Building the Kantorovich potential of three electrons on 8 sites of a face-centred cubic lattice

A finite lattice model has three electrons, at most one per site. With coordinates in units of 1/√2, the sites are A (1,0,0), B (2,1,0), C (1,2,0), D (0,0,1), E (1,1,1), F (1,3,1), G (1,2,2), H (2,2,3). The Coulomb pair energy 120/r is rounded to w = 120, 85, 69, 60, 54, 49, 45 at squared distances r² = 1, 2, 3, 4, 5, 6, 7. The mean occupations are ρ = A 0.2, B 0.5, C 0.3, D 0.2, E 0.7, F 0.5, G 0.2, H 0.4. A plan is a mixture of configurations (lists of occupied sites) with these means, and V is the least mean repulsion of any plan. No quantum state with these occupations has less.

The pair energies are
    B   C   D   E   F   G   H
A 120  85 120 120  54  60  45
B     120  69 120  69  69  54
C          69 120 120  85  54
D             120  54  69  49
E                  85 120  69
F                     120  69
G                         120

Given any potential u on the sites, call a configuration's repulsion minus its sum of u its net energy. If c is the lowest of the 56 net energies, averaging gives V ≥ c + Σ u_i ρ_i. Start from the Hartree potential Σ_{j≠i} w_ij ρ_j, rounded: u = A 251, B 228, C 273, D 224, E 238, F 203, G 278, H 169. The lowest is ACG, with c = 230 − 251 − 273 − 278 = −572, so V ≥ −572 + 682.2 = 110.2.

If every lowest configuration has at most k electrons in a set S, but ρ(S) > k, raising u on S by δ gains δ(ρ(S) − k), until a fuller configuration ties. Each step scans many sets for an S with a large gain. It lists the configurations that are lowest, then one that ties with them soonest and its present net energy.
1. S = BEFH has ρ = 2.1 but gets none from ACG. BDG has 1 there, at 207 − 228 − 224 − 278 = −523, so δ = 49. Now u = (251, 277, 273, 224, 287, 252, 278, 218), c = −572, V ≥ 213.1.
2. S = E has ρ = 0.7 but gets none from ACG, BDG. BEF has 1 there, at 274 − 277 − 287 − 252 = −542, so δ = 30. Now u = (251, 277, 273, 224, 317, 252, 278, 218), c = −572, V ≥ 234.1.
3. S = CDFH has ρ = 1.4 but gets 1 from ACG, BDG, BEF. CEH has 2 there, at 243 − 273 − 317 − 218 = −565, so δ = 7. Now u = (251, 277, 280, 231, 317, 259, 278, 225), c = −579, V ≥ 236.9.
4. S = ADE has ρ = 1.1 but gets 1 from ACG, BDG, BEF, CEH. AEF has 2 there, at 259 − 251 − 317 − 259 = −568, so δ = 11. Now u = (262, 277, 280, 242, 328, 259, 278, 225), c = −590, V ≥ 238.
5. S = ABCDFH has ρ = 2.1 but gets 2 from ACG, AEF, BDG, BEF, CEH. BDF has 3 there, at 192 − 277 − 242 − 259 = −586, so δ = 4. Now u = (266, 281, 284, 246, 328, 263, 278, 229), c = −598, V ≥ 238.4.
6. S = ABH has ρ = 1.1 but gets 1 from ACG, AEF, BDF, BDG, BEF, CEH. ACH has 2 there, at 184 − 266 − 284 − 229 = −595, so δ = 3. Now u = (269, 284, 284, 246, 328, 263, 278, 232), c = −601, V ≥ 238.7.
7. S = FGH has ρ = 1.1 but gets 1 from ACG, ACH, AEF, BDF, BDG, BEF, BEH, CEH. EFH has 2 there, at 223 − 328 − 263 − 232 = −600, so δ = 1. Now u = (269, 284, 284, 246, 328, 264, 279, 233), c = −602, V ≥ 238.8.

The lowest configurations can now be mixed into ρ, and such a plan attains the bound:
probability | configuration | repulsion | sum of u
0.2 | BEF | 120 + 69 + 85 = 274 | 876
0.2 | CEH | 120 + 54 + 69 = 243 | 845
0.1 | ACG | 85 + 60 + 85 = 230 | 832
0.1 | AEF | 120 + 54 + 85 = 259 | 861
0.1 | BDF | 69 + 69 + 54 = 192 | 794
0.1 | BDG | 69 + 69 + 69 = 207 | 809
0.1 | BEH | 120 + 54 + 69 = 243 | 845
0.1 | EFH | 85 + 69 + 69 = 223 | 825
Hence V = 0.2·274 + 0.2·243 + 0.1·230 + 0.1·259 + 0.1·192 + 0.1·207 + 0.1·243 + 0.1·223 = 238.8, which is 102.22 below the mean field, Σ_{i<j} w_ij ρ_i ρ_j = 341.02. Relative to that 102.22, the gap was 126% initially, 4.6% after step 2, 0.78% after step 4 and 0.098% after step 6.

An error in the potential leaves the bound valid, at this price:
change | a lowest configuration | change in c | change in Σ u_i ρ_i | loss
u_E + 5 | AEF | −5 | 3.5 | 1.5
u_E − 5 | ACG | 0 | −3.5 | 3.5
u_F + 5 | AEF | −5 | 2.5 | 2.5
u_F − 5 | ACG | 0 | −2.5 | 2.5
u_C + 5 | ACG | −5 | 1.5 | 3.5
u_C − 5 | AEF | 0 | −1.5 | 1.5
u_D + 5 | BDF | −5 | 1 | 4
u_D − 5 | ACG | 0 | −1 | 1